The magnetization curve of the spin-(1, ½, 1) Heisenberg chain of linked triangles

Each cell n ∈ ℤ has spins aₙ, bₙ and cₙ of lengths 1, ½ and 1 (ħ = 1), and

H = H₀ − h Sᶻ_total, with H₀ = Σₙ [aₙ·bₙ + bₙ·cₙ + aₙ·cₙ + cₙ·aₙ₊₁].

Bound M, the ground state's Sᶻ per cell, for h ≥ 0.

Bounds on energies, M and h are rounded outwards (lower ones down, upper ones up). Widths come from the printed bounds.

Let e(h) be the ground-state energy per cell. At h = 1.6, the translates of

K = a₂·b₂ + b₂·c₂ + a₂·c₂ + 0.5 c₁·a₂ + 0.5 c₂·a₃ − 1.25 aᶻ₂ − 0.35 aᶻ₃ − 1.6 bᶻ₂ − 0.25 cᶻ₁ − 1.35 cᶻ₂

add up to H. The lowest sectors of K begin at −3.447 for total Sᶻ = −½ (35 states), −3.954 for ½ (35), −4.0101 for 3/2 (26) and −3.779 for 5/2 (14). So e(1.6) ≥ −4.011.

Below, L ≤ e comes in the same way from clusters of up to eight spins, with optimized weights. These are separate certificates, which are not printed, and L(1.6) = −3.882 improves on the bound from K. A matrix-product state with ⟨H₀⟩ ≤ ε and magnetization m (both rounded safely) gives e ≤ U = ε − hm, rounded up. Reversing all spins shows that M ≥ 0 for h > 0. A ground state at h is a trial state at h′, so (h′ − h)M ≤ U(h) − L(h′), and the best h′ on each side gives the last column. A cluster certificate proves M = 2.5 for h > 4.501.

h | ε | m | U | L | proved M
0 | −3.0447 | 0 | −3.0447 | −3.129 | within ±0.43
0.4 | −2.9228 | 0.5 | −3.1228 | −3.214 | 0 to 0.61
0.8 | −2.9228 | 0.5 | −3.3228 | −3.399 | 0.27 to 0.70
1.2 | −2.9228 | 0.5 | −3.5228 | −3.61 | 0.38 to 0.88
1.6 | −2.5198 | 0.7988 | −3.7978 | −3.882 | 0.49 to 1.07
2 | −2.1729 | 0.9916 | −4.1561 | −4.223 | 0.68 to 1.26
2.4 | −1.7387 | 1.1888 | −4.5918 | −4.661 | 0.92 to 1.43
2.8 | −1.1951 | 1.3977 | −5.1086 | −5.162 | 1.11 to 1.63
3.2 | −0.5701 | 1.606 | −5.7093 | −5.757 | 1.36 to 1.83
3.6 | 0.1335 | 1.8131 | −6.3936 | −6.441 | 1.59 to 1.98
4 | 0.9027 | 2.0154 | −7.1589 | −7.185 | 1.79 to 2.19
4.4 | 2.0557 | 2.2885 | −8.0137 | −8.034 | 2.07 to 2.47
4.8 | 3 | 2.5 | −9 | −9 | 2.5

The trial states stay at m ≈ 1/2 (1/5 of saturation) from h = 0.4 to 1.2, but with U − L up to 0.0912 there, M is held only loosely. The trial state at h = 0.4 has, averaged over n, ⟨aᶻₙ⟩ = 0.630, ⟨bᶻₙ⟩ = 0.387, ⟨cᶻₙ⟩ = −0.517, ⟨aₙ·bₙ⟩ = 0.356, ⟨bₙ·cₙ⟩ = −0.708, ⟨aₙ·cₙ⟩ = −1.180 and ⟨cₙ·aₙ₊₁⟩ = −1.390.

At h = 0.8, the rows 0.4 and 1.6 give (−3.214 + 3.3228)/0.4 ≤ M ≤ (−3.3228 + 3.882)/0.8. That interval depends on the cluster (a run of sites in the order a₁, b₁, c₁, a₂, …) as follows. The row c₁…a₃ beats the −4.011 of K on the same cluster, because K has simple weights in place of the optimal ones.

best of up to three clusters of each length, by the sum of both L | L(0.4) | L(1.6) | M(0.8) | width, as a part of saturation | time
a₁…a₂ | −3.528 | −4.191 | 0 to 1.09 | 44% | 0.07 s
c₁…a₃ | −3.348 | −3.979 | 0 to 0.83 | 33% | 0.1 s
a₁…c₂ | −3.295 | −3.961 | 0.06 to 0.80 | 30% | 0.2 s
a₁…a₃ | −3.236 | −3.916 | 0.21 to 0.75 | 22% | 0.6 s
first table (up to 8 spins) | −3.214 | −3.882 | 0.27 to 0.70 | 17% | 2 s

The rounded table can't prove an exactly flat plateau, but it limits how wide one can be. A state of magnetization M has ⟨H₀⟩ ≥ L + hM for every row of the first table. To be a ground state it must lie at or below every trial energy, which is possible only between the fields listed here for chosen values of M.

M | ⟨H₀⟩ ≥ | lowest h | highest h
1/2 | −2.999 | (−2.999 + 3.0447)/0.5 ≥ 0.09 | (−2.5198 + 2.999)/(0.7988 − 0.5) ≤ 1.61
3/2 | −0.957 | (−0.957 + 1.7387)/(1.5 − 1.1888) ≥ 2.51 | (0.1335 + 0.957)/(1.8131 − 1.5) ≤ 3.49